A pentagon in the magnetic field B = 2.5

The vertices are (0, 0), (3, 1), (5, 3), (2, 3) and (0, 1). Bound the lowest eigenvalue λ₁ of the continuum (−i∇ − A)², with curl A = B and hard walls.

Bounds, including that on |A|, are rounded outwards (lower ones down, upper ones up). Percentages come from the printed bounds.

The flux is 2.5×7.5/2π = 2.98 quanta. Take A = B(0.2x − 0.6y + 0.6, 0.4x − 0.2y − 0.6).

corner | A/B | squared
(0, 0) | (0.6, −0.6) | 0.72
(3, 1) | (0.6, 0.4) | 0.52
(5, 3) | (−0.2, 0.8) | 0.68
(2, 3) | (−0.8, −0.4) | 0.8
(0, 1) | (0, −0.8) | 0.64

So |A| ≤ 0.895B, and by the triangle inequality no √λₙ moves faster than 0.895 per unit of B. If the bound so carried for level n exceeds Ritz value n − 1, Lehmann–Goerisch restores tight lower bounds below n. Each step thus spends at least one level. At B = 0, where Lehmann–Goerisch starts the chain from Liu's bound on a higher level, 3.5516 ≤ λ₁ ≤ 3.5518. Each row carries one bound to the next field, checks it against the Ritz value below it, and encloses λ₁ there.

at the old B | new B | carried bound | Ritz | λ₁
λ₁₆ ≥ 37.15 | 0.4 | (√37.15 − 0.358)² ≥ 32.91 | λ₁₅ ≤ 32.71 | 3.565 to 3.566
λ₁₅ ≥ 32.49 | 0.44 | (√32.49 − 0.0358)² ≥ 32.08 | λ₁₄ ≤ 31.78 | 3.568 to 3.569
λ₁₄ ≥ 31.63 | 0.5 | (√31.63 − 0.0537)² ≥ 31.02 | λ₁₃ ≤ 30.88 | 3.573 to 3.574
λ₁₃ ≥ 30.62 | 0.84 | (√30.62 − 0.3043)² ≥ 27.34 | λ₁₂ ≤ 27.17 | 3.614 to 3.615
λ₁₂ ≥ 27.06 | 1.06 | (√27.06 − 0.1969)² ≥ 25.05 | λ₁₁ ≤ 24.90 | 3.650 to 3.652
λ₁₁ ≥ 24.79 | 1.1 | (√24.79 − 0.0358)² ≥ 24.43 | λ₁₀ ≤ 24.16 | 3.658 to 3.659
λ₁₀ ≥ 24.02 | 1.3 | (√24.02 − 0.179)² ≥ 22.29 | λ₉ ≤ 22.21 | 3.700 to 3.701
λ₉ ≥ 22.11 | 1.58 | (√22.11 − 0.2506)² ≥ 19.81 | λ₈ ≤ 19.60 | 3.771 to 3.772
λ₈ ≥ 19.55 | 1.82 | (√19.55 − 0.2148)² ≥ 17.69 | λ₇ ≤ 17.61 | 3.842 to 3.843
λ₇ ≥ 17.55 | 2.14 | (√17.55 − 0.2864)² ≥ 15.23 | λ₆ ≤ 15.12 | 3.951 to 3.952
λ₆ ≥ 15.08 | 2.4 | (√15.08 − 0.2327)² ≥ 13.32 | λ₅ ≤ 13.21 | 4.052 to 4.053
λ₅ ≥ 13.14 | 2.5 | (√13.14 − 0.0895)² ≥ 12.49 | λ₄ ≤ 11.36 | 4.09382 to 4.09396

After 12 steps with 631 quintic functions (2.6 s), 4.09382 ≤ λ₁ ≤ 4.09396, a width of 0.026% of the magnetic shift, which is about 4.09396 − 3.5516 = 0.54236. Also 6.150 ≤ λ₂ ≤ 6.151 and 8.567 ≤ λ₃ ≤ 8.568. The Landau bound λ₁ ≥ B reaches 61% of λ₁, and the diamagnetic bound, which is the field-free 3.5516, reaches 87%. Uncertified, the field-free state has the position covariance C ≈ [0.316, 0.111; 0.111, 0.181], so its shift B² det C/tr C ≈ 0.564 in the best linear gauge is 1.04 times the true one.